Weighted cluster bounds for the t–Jz model on a chain with hexagons and four sites per cell at n = 3/4

Spin-½ electrons move on an infinite one-dimensional lattice with sites A, B, C and D in each cell, and the operators c are projected so that no site is doubly occupied. Each cell's bonds, with the far end's cell offset in brackets, are of three types:
  α: A–D, B–C
  β: C–D, A–B(1)
  γ: B–C(1), D–A(1)
Each site has three bonds.

  H = Σ_bonds [−t T_ij + Jz(Sᶻ_i Sᶻ_j − (1/4) n_i n_j)],

with T_ij = Σ_σ (c†_iσ c_jσ + h.c.), n_i = n_i↑ + n_i↓ and S_i the spin at i. Here t = 1 and Jz = 1.5. There are n = 3/4 electrons per site, or 3 per cell, with any magnetization, and e is the ground-state energy per site. How well do clusters of 2 to 10 sites bound e from below?

Bounds are rounded outwards (lower ones down, upper ones up), and levels are rounded down unless marked “about”; a tiny safety margin can shift even round values. Unless stated otherwise, gaps and percentages come from the printed numbers.

Single bonds. Sharing each site's terms equally among its bonds writes H − μ Σ n_i, with μ = 0.8, as a sum of two-site operators h.
  α, 2 per cell: h = −T_12 + 1.5 Sᶻ_1 Sᶻ_2 − 0.375 n_1 n_2 − (4/15)(n_1 + n_2). With N = 0 to 2 electrons the lowest levels are 0, −19/15 and −77/60.
  β, 2 per cell: the same h as α.
  γ, 2 per cell: the same h as α.
A cell has ⟨Σ n_i⟩ = 3, so e ≥ [2 × (−1.2834) + 2 × (−1.2834) + 2 × (−1.2834) + 0.8 × 3]/4 = −1.3251.

Upper bounds come from trial states. Uncorrelated sites, filled at random, have energy −81/256. A Fermi sea with one fixed spin direction on each site in a quadrupled cell (a net spin of 0.15 per site, densities that differ by up to 0.50 on equivalent sites) gives e ≤ −0.9193. A matrix-product state of bond dimension 16 gives e ≤ −1.0266. A gap is the distance from a lower bound to −1.0266, relative to the energy −81/256 + 1.0266 ≈ 0.7102 gained over the uncorrelated sites.

Anderson's clusters. Averaging a ground state over the lattice's symmetries keeps its energy and gives equivalent terms equal means. All sites are equivalent. So if a cluster operator h has the same total coefficient, for each type of term, as one cell of H − μ Σ n_i, then 4e − 3μ = ⟨h⟩, which is at least the lowest level λ of h over all sectors of particle number and Sᶻ. Each bound has its own best μ, and a cluster's means refer to a mixture of the lowest states of h with the right density. Several clusters (I, II, …) may share h, and then their λ add. In equal sharing, each of them counts once for every symmetric copy that it has per cell. The table gives the lower bound on e when each total is shared equally, and when the shares are optimized. Sites are named by position, so B1 is site B of cell 1.
row | sites | shape | bonds | largest sector | equal weights | optimized | gap | seconds
(a) | A0 C0 D0; A0 D0 A1 | path; path | 1α 1β; 1α 1γ | 6 | −1.3197 | −1.3126 | 40% | <0.1
(b) | A0 B0 B1 C1 | path | 1α 1β 1γ | 12 | −1.3164 | −1.3126 | 40% | <0.1
(c) | A0 C0 D0 A1 | star | 1α 1β 1γ | 12 | −1.1873 | −1.1771 | 21% | <0.1
(d) | A0 B0 C0 D0 C1 | path | 2α 1β 1γ | 30 | −1.2887 | −1.2844 | 36% | <0.1
(e) | A0 B0 C0 D0 A1 | tree | 2α 1β 1γ | 30 | −1.2205 | −1.1762 | 21% | 0.2
(f) | A0 B0 C0 D0 B1 C1 | 6-ring | 3α 2β 1γ | 90 | −1.2505 | −1.2475 | 31% | 0.1
(g) | A0 B0 B1 C1 D1 C2 | tree | 1α 2β 2γ | 90 | −1.1723 | −1.1636 | 19% | 0.1
(h) | A0 B0 C0 D0 A1 B1 C1 | 6-ring, one dangling site | 3α 2β 2γ | 210 | −1.2122 | −1.1724 | 21% | 0.6
(i) | A0 B0 D0 B1 C1 D1 C2 | tree | 2α 2β 2γ | 210 | −1.2050 | −1.1570 | 18% | 0.6
(j) | A0 B0 C0 D0 A1 B1 C1 D1 | three 6-rings | 4α 3β 2γ | 560 | −1.1634 | −1.1453 | 17% | 0.9
(k) | A0 B0 A1 B1 C1 D1 A2 C2 | tree | 2α 2β 3γ | 560 | −1.1646 | −1.1447 | 17% | 1
(l) | A0 B0 C0 D0 A1 B1 C1 D1 C2 | three 6-rings, one dangling site | 4α 3β 3γ | 1680 | −1.1648 | −1.1384 | 16% | 5
(m) | A0 B0 C0 D0 A1 B1 C1 D1 B2 C2 | five 6-rings | 5α 4β 3γ | 4200 | −1.1460 | −1.1235 | 14% | 14
With equal weights (d), (e), (f), (h), (i) and (l) each lose to some smaller cluster. Optimized, (j) with 8 sites beats every equal-weight row. At equal size, optimized (g) beats (f), (i) beats (h) and (k) beats (j) despite having fewer bonds.

Number the sites as listed, from 1. Row (a) has bonds α 13, β 23 in I and α 12, γ 23 in II. Its optimized weights, at μ = 0.75, round to
  h on I = −0.963 T_13 − 2 T_23 + 1.508 Sᶻ_1 Sᶻ_3 + 3 Sᶻ_2 Sᶻ_3 − 0.408 n_1 n_3 − 0.75 n_2 n_3 − 0.178 n_1 − 0.5 n_2 − 0.678 n_3.
  h on II = −1.037 T_12 − 2 T_23 + 1.492 Sᶻ_1 Sᶻ_2 + 3 Sᶻ_2 Sᶻ_3 − 0.342 n_1 n_2 − 0.75 n_2 n_3 − 0.322 n_1 − 0.822 n_2 − 0.5 n_3.
With 0, 1, 2, … electrons the lowest levels are about 0.00, −2.78, −3.641, −3.641 on I; 0.00, −2.90, −3.859, −3.859 on II. The proved minima give e ≥ [−3.6411 − 3.8591 + 0.75 × 3]/4 ≥ −1.3126.

Row (e) has bonds α 14 23, β 34, γ 45. Its optimized weights, at μ = 0.2, round to
  h = −1.73 T_14 − 0.27 T_23 − 2 T_34 − 2 T_45 + 3 Sᶻ_1 Sᶻ_4 + 3 Sᶻ_3 Sᶻ_4 + 3 Sᶻ_4 Sᶻ_5 − 0.02 n_1 n_4 − 0.73 n_2 n_3 − 0.75 n_3 n_4 − 0.75 n_4 n_5 − 0.46 n_1 + 0.46 n_2 + 0.39 n_3 − 1.19 n_4.
The levels are about 0.00, −3.97, −5.297, −5.306, −5.305, −5.300. The proved minimum gives e ≥ [−5.3065 + 0.2 × 3]/4 ≥ −1.1767. A separate certificate, not shown, has less rounded coefficients, and its own minimum over all particle numbers gives −1.1762.

Row (g) has bonds α 34, β 13 45, γ 24 36. Its optimized weights, at μ = 0.15, round to
  h = −2 T_34 − 2(T_13 + T_45)/2 − 2(T_24 + T_36)/2 + 3 Sᶻ_3 Sᶻ_4 + 3(Sᶻ_1 Sᶻ_3 + Sᶻ_4 Sᶻ_5)/2 + 3(Sᶻ_2 Sᶻ_4 + Sᶻ_3 Sᶻ_6)/2 − 0.75 n_3 n_4 − 0.75(n_1 n_3 + n_4 n_5)/2 − 0.75(n_2 n_4 + n_3 n_6)/2 + 0.05(n_1 + n_5)/2 + 0.05(n_2 + n_6)/2 − 0.7(n_3 + n_4)/2.
The levels are about 0.00, −3.01, −4.41, −4.87, −5.105, −5.103, −5.100. The proved minimum gives e ≥ [−5.1052 + 0.15 × 3]/4 = −1.1638. A separate certificate with less rounded coefficients gives −1.1636.

Row (j) has bonds α 14 23 58 67, β 16 34 78, γ 27 45. In its certificate, at μ = 0.08, h is the sum over rows of the coefficient times the average of the operators.
operators | equal share | mean at equal shares (uncertified) | optimized coefficient, rounded
T_ij on α bonds, total −2:
  T_14, T_67 | 1/2 | 0.24 | −1.42
  T_23, T_58 | 1/2 | 0.38 | −0.58
T_ij on β bonds, total −2:
  T_16 | 1/3 | 0.55 | −0.32
  T_34, T_78 | 2/3 | 0.33 | −1.68
Sᶻ_i Sᶻ_j on α bonds, total 3:
  Sᶻ_1 Sᶻ_4, Sᶻ_6 Sᶻ_7 | 1/2 | −0.12 | 2.41
  Sᶻ_2 Sᶻ_3, Sᶻ_5 Sᶻ_8 | 1/2 | −0.14 | 0.59
n_i n_j on α bonds, total −0.75:
  n_1 n_4, n_6 n_7 | 1/2 | 0.56 | −0.5
  n_2 n_3, n_5 n_8 | 1/2 | 0.56 | −0.25
Sᶻ_i Sᶻ_j on β bonds, total 3:
  Sᶻ_1 Sᶻ_6 | 1/3 | −0.10 | 0.46
  Sᶻ_3 Sᶻ_4, Sᶻ_7 Sᶻ_8 | 2/3 | −0.14 | 2.54
n_i n_j on β bonds, total −0.75:
  n_1 n_6 | 1/3 | 0.43 | −0.18
  n_3 n_4, n_7 n_8 | 2/3 | 0.59 | −0.57
n_i, total −0.32:
  n_1, n_6 | 1/4 | 0.70 | 0.08
  n_2, n_5 | 1/4 | 0.75 | −0.12
  n_3, n_8 | 1/4 | 0.77 | −0.11
  n_4, n_7 | 1/4 | 0.77 | −0.17
The terms that leave no choice add −2(T_27 + T_45)/2 + 3(Sᶻ_2 Sᶻ_7 + Sᶻ_4 Sᶻ_5)/2 − 0.75(n_2 n_7 + n_4 n_5)/2.
The levels are about 0.00, −1.70, −3.21, −3.92, −4.50, −4.821, −4.822, −4.72, −4.820. The proved minimum gives e ≥ [−4.8216 + 0.08 × 3]/4 = −1.1454. A separate certificate with less rounded coefficients gives −1.1453. Equal weights let ⟨T_16⟩ exceed ⟨T_34⟩ by 0.22, and the optimum brings both to about 0.40.

Reweighting (j) gains 0.0181, or 13% of its gap at equal weights. By the unrounded bounds of separate runs, reweighting only T_ij gives 39% of that gain, only Sᶻ_i Sᶻ_j gives 17%, only n_i n_j gives 10% and only n_i gives 5%. Reweighting all but T_ij gives 77%, all but Sᶻ_i Sᶻ_j gives 58%, all but n_i n_j gives over 99% and all but n_i gives 99%.

The gap 0.1187 of (j) splits among the terms of H by the difference of their uncertified means:
term | coefficient per site | mean in the bound | in the best trial state | part of the gap
T_ij on α bonds | −0.5 | 0.335 | 0.341 | −0.003
T_ij on β bonds | −0.5 | 0.396 | 0.333 | 0.032
T_ij on γ bonds | −0.5 | 0.420 | 0.331 | 0.045
Sᶻ_i Sᶻ_j on α bonds | 0.75 | −0.113 | −0.106 | 0.005
n_i n_j on α bonds | −0.1875 | 0.553 | 0.539 | 0.003
Sᶻ_i Sᶻ_j on β bonds | 0.75 | −0.120 | −0.105 | 0.011
n_i n_j on β bonds | −0.1875 | 0.537 | 0.541 | −0.001
Sᶻ_i Sᶻ_j on γ bonds | 0.75 | −0.122 | −0.085 | 0.028
n_i n_j on γ bonds | −0.1875 | 0.530 | 0.534 | −0.001

Result: −1.1235 ≤ e ≤ −1.0266, a gap of 14%. The lower bound comes from row (m), by a separate certificate that is not shown. The best mean-field energy found, −0.9193, is too high by 0.1073 to 0.2042.